A lower bound worked in full for cyanosilylene (HSiCN) with Si–C at 2.7 Å, (4e, 4o)

The model geometry is planar Cs, with these bond lengths in Å: Si–C 1.88; C–N 1.16; Si–H 1.45. Angles: Si–C–N 180°, H–Si–C 96°. From there Si–C is set to 2.7 Å, the pieces moving rigidly. H is the Coulomb Hamiltonian of 4 electrons in the 4 natural orbitals of a ¹A′ CASSCF/def2-SVP solution, with 12 inner orbitals (10 a′, 2 a″) kept full.

Orbitals (Cs labels; main atomic weights):
1 (a′): σ(Si–C); C 2p 33%, C 2s 28%, Si 3p 19%
2 (a′): σ*(Si–C); Si 3s 53%, Si 3p 34%
3 (a″): Si 3pπ
4 (a′): σ*(Si–C); Si 3p 61%, C 2p 13%, non-valence 11%

With E_pq = Σ_σ a†_pσ a_qσ, and leaving out the constant energy of the nuclei and inner orbitals, H = Σ h_pq E_pq + ½ Σ (pq|rs)(E_pq E_rs − δ_qr E_ps). The integrals below, rounded to whole millihartrees (mEh), define this finite model, whose lower bounds say nothing about the continuum. Those not related to them by permutation symmetry are zero.
h₁₁ = −1501, h₂₂ = −1363, h₃₃ = −1157, h₄₄ = −1121, h₁₂ = −28, h₁₄ = −12, h₂₄ = 77
(11|11) = 461, (22|22) = 397, (33|33) = 457, (44|44) = 435, (11|22) = 288, (11|33) = 266, (11|44) = 432, (22|33) = 400, (22|44) = 310, (33|44) = 294
(12|12) = 61, (13|13) = 18, (14|14) = 113, (23|23) = 89, (24|24) = 54, (34|34) = 12
(11|12) = −63, (11|14) = 65, (11|24) = −82, (12|14) = −63, (12|22) = 49, (12|24) = 37, (12|33) = 71, (12|44) = −43, (13|23) = 35, (13|34) = −4, (14|22) = −13, (14|24) = −38, (14|33) = −47, (14|44) = 53, (22|24) = 26, (23|34) = 7, (24|33) = 32, (24|44) = −63

Enclose its lowest singlet energy E by a trial state and a certificate short enough to check.

Energy bounds are rounded outwards (lower ones down, upper ones up), and floors on eigenvalues and the certificate's constant are rounded down. Gaps come from the printed energies.

The determinant Φ with occupations |2200⟩ has E₀ = 2h₁₁ + 2h₂₂ + (11|11) + (22|22) + 4(11|22) − 2(12|12) = −3840. These orthogonal functions have its spin:
E₃₂²Φ/2, with coupling to Φ (23|23) = 89, lies −2h₂₂ + 2h₃₃ − (22|22) + (33|33) − 4(11|22) + 4(11|33) + 2(12|12) − 2(13|13) = 470 above it
E₄₁²Φ/2, with coupling to Φ (14|14) = 113, lies −2h₁₁ + 2h₄₄ − (11|11) + (44|44) − 4(11|22) + 4(22|44) + 2(12|12) − 2(24|24) = 836 above it
E₄₁E₄₂Φ, with squared norm 2 and coupling to Φ 2(14|24) = −76
E₃₁E₃₂Φ, with squared norm 2 and coupling to Φ 2(13|23) = 70
E₄₂²Φ/2, with coupling to Φ (24|24) = 54
On Φ and these, H − E₀ has the lower triangle [0; 89, 470; 113, 0, 836; −76, 0, 54, 1670; 70, −32, 0, 24, 1386; 54, 12, 61, 278, 0, 994]. The coefficients 1, −0.18, −0.13, 0.06, −0.05, −0.06 give E ≤ −3840 − 43.9614/1.0651 ≤ −3881.27. Full CI, which is numerically exact, gives E ≤ −3882.947, so the correlation energy E₀ − E is 42.947 mEh.

On 4 electrons, H is a sum over pairs of K = (h + h′)/3 + v, where h and h′ act on the pair's two electrons and v is their repulsion. A singlet has on average 3 singlet and 3 triplet pairs. Each costs at least K's lowest eigenvalue for its spin (the D condition). The normalized pair 11 has 2×(−1501)/3 + 461 = −539.7, and 12 has (−1501 − 1363)/3 + 288 ± 61. Here are K's blocks, as rounded lower triangles, each with a floor on its eigenvalues that was proved by exact elimination.
Singlet 11, 12, 14, 22, 24, 33, 44: [−539.7; −102.3, −605.7; 86.3, −119.3, −329.0; 61.0, 56.1, 52.3, −511.7; −89.1, 20.0, −90.3, 73.1, −464.0; 18.0, 49.5, −5.7, 89.0, 9.9, −314.3; 113.0, −53.7, 69.3, 54.0, −52.8, 12.0, −312.3] ≥ −745.5
Singlet 13, 23, 34: [−602.0; 96.7, −351.0; −55.0, 64.7, −453.3] ≥ −661.3
Triplet 12, 14, 24: [−727.7; 6.7, −555.0; 54.0, −14.3, −572.0] ≥ −745.2
Triplet 13, 23, 34: [−638.0; 26.7, −529.0; 47.0, −50.7, −477.3] ≥ −663.0
So E ≥ −3×745.5 − 3×745.2 = −4472.1, a gap of 1372% of the correlation energy.

Holes give the Q condition. The full shell has the Fock elements F₁₁ = −1501 + 461 + 2×288 − 61 + 2×266 − 18 + 2×432 − 113 = 740, F₂₂ = −1363 + 397 + 2×288 − 61 + 2×400 − 89 + 2×310 − 54 = 826, F₃₃ = −1157 + 457 + 2×266 − 18 + 2×400 − 89 + 2×294 − 12 = 1101, F₄₄ = −1121 + 435 + 2×432 − 113 + 2×310 − 54 + 2×294 − 12 = 1207, F₁₂ = 17, F₁₄ = −47 and F₂₄ = −4, and the energy tr(h + F) = −1268. Its 4 holes have −F for h and the same repulsion, and form 3 singlet and 3 triplet pairs.
Singlet 11, 12, 14, 22, 24, 33, 44: [−32.3; −97.1, −173.0; 114.1, −143.7, −104.0; 61.0, 61.3, 52.3, −153.7; −89.1, 39.7, −86.7, 38.7, −313.7; 18.0, 49.5, −5.7, 89.0, 9.9, −277.0; 113.0, −53.7, 97.1, 54.0, −87.2, 12.0, −369.7] ≥ −453.5
Singlet 13, 23, 34: [−329.7; 100.3, −153.3; −35.3, 40.3, −463.3] ≥ −486.1
Triplet 12, 14, 24: [−295.0; −17.7, −330.0; 34.3, −10.7, −421.7] ≥ −430.8
Triplet 13, 23, 34: [−365.7; 30.3, −331.3; 27.3, −26.3, −487.3] ≥ −499.5
So E ≥ −1268 − 3×486.1 − 3×499.5 = −4224.8, a gap of 796%.

Subtracting squares first does better. Let γ_pq = ⟨E_pq⟩ and Γ_pq,rs = Σ_στ ⟨a†_pσ a†_qτ a_sτ a_rσ⟩ = Γ_qp,sr = Γ_rs,pq in a real state, so that ⟨H⟩ = Σ h_pq γ_pq + ½ Σ (pr|qs) Γ_pq,rs. ‖B‖² is ⟨B†B⟩ summed over any spin components, P†_pq = a†_p↑a†_q↓ + a†_q↑a†_p↓ (one term if p = q), T†_pq creates a normalized triplet pair, and σ_pq = a†_p σ a_q with Pauli's matrices.
s₁ = ‖P†₁₁ + 0.86P†₁₄ − 0.43P†₁₂ + 0.2P†₄₄‖² = 2.889 − 1.9245γ₁₁ − 0.1849γ₂₂ − 0.7796γ₄₄ + 0.86γ₁₂ − 2.064γ₁₄ + 0.7396γ₂₄ + 0.5Γ₁₁,₁₁ + 0.1849Γ₁₂,₁₂ + 0.1849Γ₁₂,₂₁ + 0.7396Γ₁₄,₁₄ + 0.7396Γ₁₄,₄₁ + 0.02Γ₄₄,₄₄ − 0.86Γ₁₁,₁₂ + 1.72Γ₁₁,₁₄ + 0.2Γ₁₁,₄₄ − 0.7396Γ₁₂,₁₄ − 0.7396Γ₁₂,₄₁ − 0.172Γ₁₂,₄₄ + 0.344Γ₁₄,₄₄
s₂ = ‖P†₁₁ − 0.53P†₂₄ − 0.27P†₁₂ + 0.17P†₄₄‖² = 1.7365 − 1.0729γ₁₁ − 0.3538γ₂₂ − 0.3098γ₄₄ + 0.54γ₁₂ − 0.2862γ₁₄ + 0.1802γ₂₄ + 0.5Γ₁₁,₁₁ + 0.0729Γ₁₂,₁₂ + 0.0729Γ₁₂,₂₁ + 0.2809Γ₂₄,₂₄ + 0.2809Γ₂₄,₄₂ + 0.01445Γ₄₄,₄₄ − 0.54Γ₁₁,₁₂ − 1.06Γ₁₁,₂₄ + 0.17Γ₁₁,₄₄ + 0.2862Γ₁₂,₂₄ + 0.2862Γ₁₂,₄₂ − 0.0918Γ₁₂,₄₄ − 0.1802Γ₂₄,₄₄
s₃ = ‖P†₂₂ + 0.6P†₁₂ + 0.32P†₃₃‖² = 1.8224 − 0.36γ₁₁ − 1.36γ₂₂ − 0.1024γ₃₃ − 1.2γ₁₂ + 0.36Γ₁₂,₁₂ + 0.36Γ₁₂,₂₁ + 0.5Γ₂₂,₂₂ + 0.0512Γ₃₃,₃₃ + 1.2Γ₁₂,₂₂ + 0.384Γ₁₂,₃₃ + 0.32Γ₂₂,₃₃
s₄ = ‖P†₂₂ + 0.65P†₁₁ + 0.22P†₃₃ + 0.17P†₄₄‖² = 1.4998 − 0.4225γ₁₁ − γ₂₂ − 0.0484γ₃₃ − 0.0289γ₄₄ + 0.21125Γ₁₁,₁₁ + 0.5Γ₂₂,₂₂ + 0.0242Γ₃₃,₃₃ + 0.01445Γ₄₄,₄₄ + 0.65Γ₁₁,₂₂ + 0.143Γ₁₁,₃₃ + 0.1105Γ₁₁,₄₄ + 0.22Γ₂₂,₃₃ + 0.17Γ₂₂,₄₄ + 0.0374Γ₃₃,₄₄
s₅ = ‖σ₁₂ + 0.98σ₂₂ − 0.72σ₂₄ + 0.23σ₂₁‖² = 0.1587γ₁₁ + 5.8812γ₂₂ + 1.5552γ₄₄ + 1.3524γ₁₂ − 0.9936γ₁₄ − 4.2336γ₂₄ − 2.1058Γ₁₂,₁₂ − 1.0529Γ₁₂,₂₁ − 2.8812Γ₂₂,₂₂ − 1.0368Γ₂₄,₂₄ − 0.5184Γ₂₄,₄₂ − 1.38Γ₁₁,₂₂ − 7.2324Γ₁₂,₂₂ + 0.3312Γ₁₂,₂₄ + 0.6624Γ₁₂,₄₂ + 4.32Γ₁₄,₂₂ + 4.2336Γ₂₂,₂₄
s₆ = ‖P†₁₄ − 0.62P†₂₄ − 0.46P†₁₂ + 0.06P†₄₄‖² = 3.1956 − 1.2116γ₁₁ − 0.596γ₂₂ − 1.388γ₄₄ + 1.24γ₁₂ − 0.6904γ₁₄ + 0.9944γ₂₄ + 0.2116Γ₁₂,₁₂ + 0.2116Γ₁₂,₂₁ + Γ₁₄,₁₄ + Γ₁₄,₄₁ + 0.3844Γ₂₄,₂₄ + 0.3844Γ₂₄,₄₂ + 0.0018Γ₄₄,₄₄ − 0.92Γ₁₂,₁₄ + 0.5704Γ₁₂,₂₄ − 0.92Γ₁₂,₄₁ + 0.5704Γ₁₂,₄₂ − 0.0552Γ₁₂,₄₄ − 1.24Γ₁₄,₂₄ − 1.24Γ₁₄,₄₂ + 0.12Γ₁₄,₄₄ − 0.0744Γ₂₄,₄₄
s₇ = ‖T†₁₄ − 0.77T†₁₂‖² = 4.7787 − 2.38935γ₁₁ − 0.88935γ₂₂ − 1.5γ₄₄ + 2.31γ₂₄ + 0.29645Γ₁₂,₁₂ − 0.29645Γ₁₂,₂₁ + 0.5Γ₁₄,₁₄ − 0.5Γ₁₄,₄₁ − 0.77Γ₁₂,₁₄ + 0.77Γ₁₂,₄₁
s₈ = ‖P†₂₃ + 0.59P†₁₃‖² = 2.6962 − 0.3481γ₁₁ − γ₂₂ − 1.3481γ₃₃ − 1.18γ₁₂ + 0.3481Γ₁₃,₁₃ + 0.3481Γ₁₃,₃₁ + Γ₂₃,₂₃ + Γ₂₃,₃₂ + 1.18Γ₁₃,₂₃ + 1.18Γ₁₃,₃₂
s₉ = ‖σ₂₂ − 0.67σ₁₂ + 0.5σ₂₄ + 0.25σ₂₁‖² = 0.1875γ₁₁ + 4.3467γ₂₂ + 0.75γ₄₄ + 1.5γ₁₂ + 0.75γ₁₄ + 3γ₂₄ − 1.0228Γ₁₂,₁₂ − 0.5114Γ₁₂,₂₁ − 3Γ₂₂,₂₂ − 0.5Γ₂₄,₂₄ − 0.25Γ₂₄,₄₂ + 1.005Γ₁₁,₂₂ + 2.52Γ₁₂,₂₂ − 0.25Γ₁₂,₂₄ − 0.5Γ₁₂,₄₂ + 2.01Γ₁₄,₂₂ − 3Γ₂₂,₂₄
s₁₀ = ‖σ₄₄‖² = 3γ₄₄ − 3Γ₄₄,₄₄

In ⟨H⟩ − 123s₁ − 104s₂ − 113.9s₃ − 106s₄ − 13s₅ − 60s₆ − 35.9s₇ − 40.1s₈ − 4s₉ − 31s₁₀, these coefficients change:
constant: −2.889×123 − 1.7365×104 − 1.8224×113.9 − 1.4998×106 − 3.1956×60 − 4.7787×35.9 − 2.6962×40.1 ≥ −1373.91
γ₁₁: −1501 + 1.9245×123 + 1.0729×104 + 0.36×113.9 + 0.4225×106 − 0.1587×13 + 1.2116×60 + 2.38935×35.9 + 0.3481×40.1 − 0.1875×4 ≈ −897.3
γ₂₂: −1363 + 0.1849×123 + 0.3538×104 + 1.36×113.9 + 106 − 5.8812×13 + 0.596×60 + 0.88935×35.9 + 40.1 − 4.3467×4 ≈ −1028.61
γ₃₃: −1157 + 0.1024×113.9 + 0.0484×106 + 1.3481×40.1 ≈ −1086.15
γ₄₄: −1121 + 0.7796×123 + 0.3098×104 + 0.0289×106 − 1.5552×13 + 1.388×60 + 1.5×35.9 − 0.75×4 − 3×31 ≈ −968.91
γ₁₂: −56 − 0.86×123 − 0.54×104 + 1.2×113.9 − 1.3524×13 − 1.24×60 + 1.18×40.1 − 1.5×4 ≈ −131.92
γ₁₄: −24 + 2.064×123 + 0.2862×104 + 0.9936×13 + 0.6904×60 − 0.75×4 ≈ 310.98
γ₂₄: 154 − 0.7396×123 − 0.1802×104 + 4.2336×13 − 0.9944×60 − 2.31×35.9 − 3×4 ≈ −55.27
Γ₁₁,₁₁: 230.5 − 0.5×123 − 0.5×104 − 0.21125×106 ≈ 94.61
Γ₁₂,₁₂: 288 − 0.1849×123 − 0.0729×104 − 0.36×113.9 + 2.1058×13 − 0.2116×60 − 0.29645×35.9 + 1.0228×4 ≈ 224.8
Γ₁₂,₂₁: 61 − 0.1849×123 − 0.0729×104 − 0.36×113.9 + 1.0529×13 − 0.2116×60 + 0.29645×35.9 + 0.5114×4 ≈ 3.35
Γ₁₃,₁₃: 266 − 0.3481×40.1 ≈ 252.04
Γ₁₃,₃₁: 18 − 0.3481×40.1 ≈ 4.04
Γ₁₄,₁₄: 432 − 0.7396×123 − 60 − 0.5×35.9 ≈ 263.08
Γ₁₄,₄₁: 113 − 0.7396×123 − 60 + 0.5×35.9 ≈ −20.02
Γ₂₂,₂₂: 198.5 − 0.5×113.9 − 0.5×106 + 2.8812×13 + 3×4 ≈ 138.01
Γ₂₃,₂₃: 400 − 40.1 = 359.9
Γ₂₃,₃₂: 89 − 40.1 = 48.9
Γ₂₄,₂₄: 310 − 0.2809×104 + 1.0368×13 − 0.3844×60 + 0.5×4 ≈ 273.2
Γ₂₄,₄₂: 54 − 0.2809×104 + 0.5184×13 − 0.3844×60 + 0.25×4 ≈ 9.46
Γ₃₃,₃₃: 228.5 − 0.0512×113.9 − 0.0242×106 ≈ 220.1
Γ₄₄,₄₄: 217.5 − 0.02×123 − 0.01445×104 − 0.01445×106 − 0.0018×60 + 3×31 ≈ 304.9
Γ₁₁,₁₂: −126 + 0.86×123 + 0.54×104 = 35.94
Γ₁₁,₁₄: 130 − 1.72×123 = −81.56
Γ₁₁,₂₂: 61 − 0.65×106 + 1.38×13 − 1.005×4 = 6.02
Γ₁₁,₂₄: −126 + 1.06×104 = −15.76
Γ₁₁,₃₃: 18 − 0.143×106 ≈ 2.84
Γ₁₁,₄₄: 113 − 0.2×123 − 0.17×104 − 0.1105×106 ≈ 59.01
Γ₁₂,₁₄: −164 + 0.7396×123 + 0.92×60 + 0.77×35.9 ≈ 9.81
Γ₁₂,₂₂: 98 − 1.2×113.9 + 7.2324×13 − 2.52×4 ≈ 45.26
Γ₁₂,₂₄: 74 − 0.2862×104 − 0.3312×13 − 0.5704×60 + 0.25×4 ≈ 6.71
Γ₁₂,₃₃: 70 − 0.384×113.9 ≈ 26.26
Γ₁₂,₄₁: −126 + 0.7396×123 + 0.92×60 − 0.77×35.9 ≈ −7.47
Γ₁₂,₄₂: −26 − 0.2862×104 − 0.6624×13 − 0.5704×60 + 0.5×4 = −96.6
Γ₁₂,₄₄: −76 + 0.172×123 + 0.0918×104 + 0.0552×60 ≈ −41.98
Γ₁₃,₂₃: 142 − 1.18×40.1 ≈ 94.68
Γ₁₃,₃₂: 70 − 1.18×40.1 ≈ 22.68
Γ₁₄,₂₂: 74 − 4.32×13 − 2.01×4 = 9.8
Γ₁₄,₂₄: −86 + 1.24×60 = −11.6
Γ₁₄,₄₂: −76 + 1.24×60 = −1.6
Γ₁₄,₄₄: 106 − 0.344×123 − 0.12×60 ≈ 56.49
Γ₂₂,₂₄: 52 − 4.2336×13 + 3×4 ≈ 8.96
Γ₂₂,₃₃: 89 − 0.32×113.9 − 0.22×106 ≈ 29.23
Γ₂₂,₄₄: 54 − 0.17×106 = 35.98
Γ₂₄,₄₄: −126 + 0.1802×104 + 0.0744×60 ≈ −102.8
Γ₃₃,₄₄: 12 − 0.0374×106 ≈ 8.04
Sharing each, unrounded, among its equal moments gives new integrals, and a new K.
Singlet 11, 12, 14, 22, 24, 33, 44: [−408.98; −5.68, −413.82; 15.63, −8.04, −379.01; 6.02, 0.91, 6.93, −409.73; −11.14, 6.88, −28.59, −6.69, −383.18; 2.84, 18.57, −5.66, 29.23, 9.90, −283.89; 59.01, −29.69, 113.24, 35.98, −85.71, 8.04, −36.15] ≥ −419.90
Singlet 13, 23, 34: [−405.07; 36.69, −296.12; 0.83, 29.79, −379.02] ≥ −418.18
Triplet 12, 14, 24: [−420.52; −0.57, −338.97; −0.18, −26.99, −402.10] ≥ −420.54
Triplet 13, 23, 34: [−413.15; 14.01, −393.92; −8.83, −15.79, −403.02] ≥ −420.56
So E ≥ −1373.91 − 3×419.90 − 3×420.56 = −3895.29, a gap of 29%, and with the short trial state −3895.29 ≤ E ≤ −3881.27.

What each square buys, with the weights optimized afresh each time:
square | E ≥ with those up to it | E ≥ with all but it
s₁ | −4261 | −4104
s₂ | −4107 | −3956.2
s₃ | −4059.1 | −3986.9
s₄ | −4019.2 | −4015.2
s₅ | −3972.7 | −3957.7
s₆ | −3943.5 | −3933.8
s₇ | −3924.4 | −3939.2
s₈ | −3909.3 | −3909.4
s₉ | −3902.2 | −3908.7
s₁₀ | −3891.3 | −3902.2

A semidefinite program over all squares of aa, a†a† and a†a (DQG) certifies −3883.445 (a gap of 1.2%, in 0.04 s). Adding T1 and T2′, the sums of two squares of cubic operators whose three-electron terms cancel, gives −3882.948 (exact but for rounding).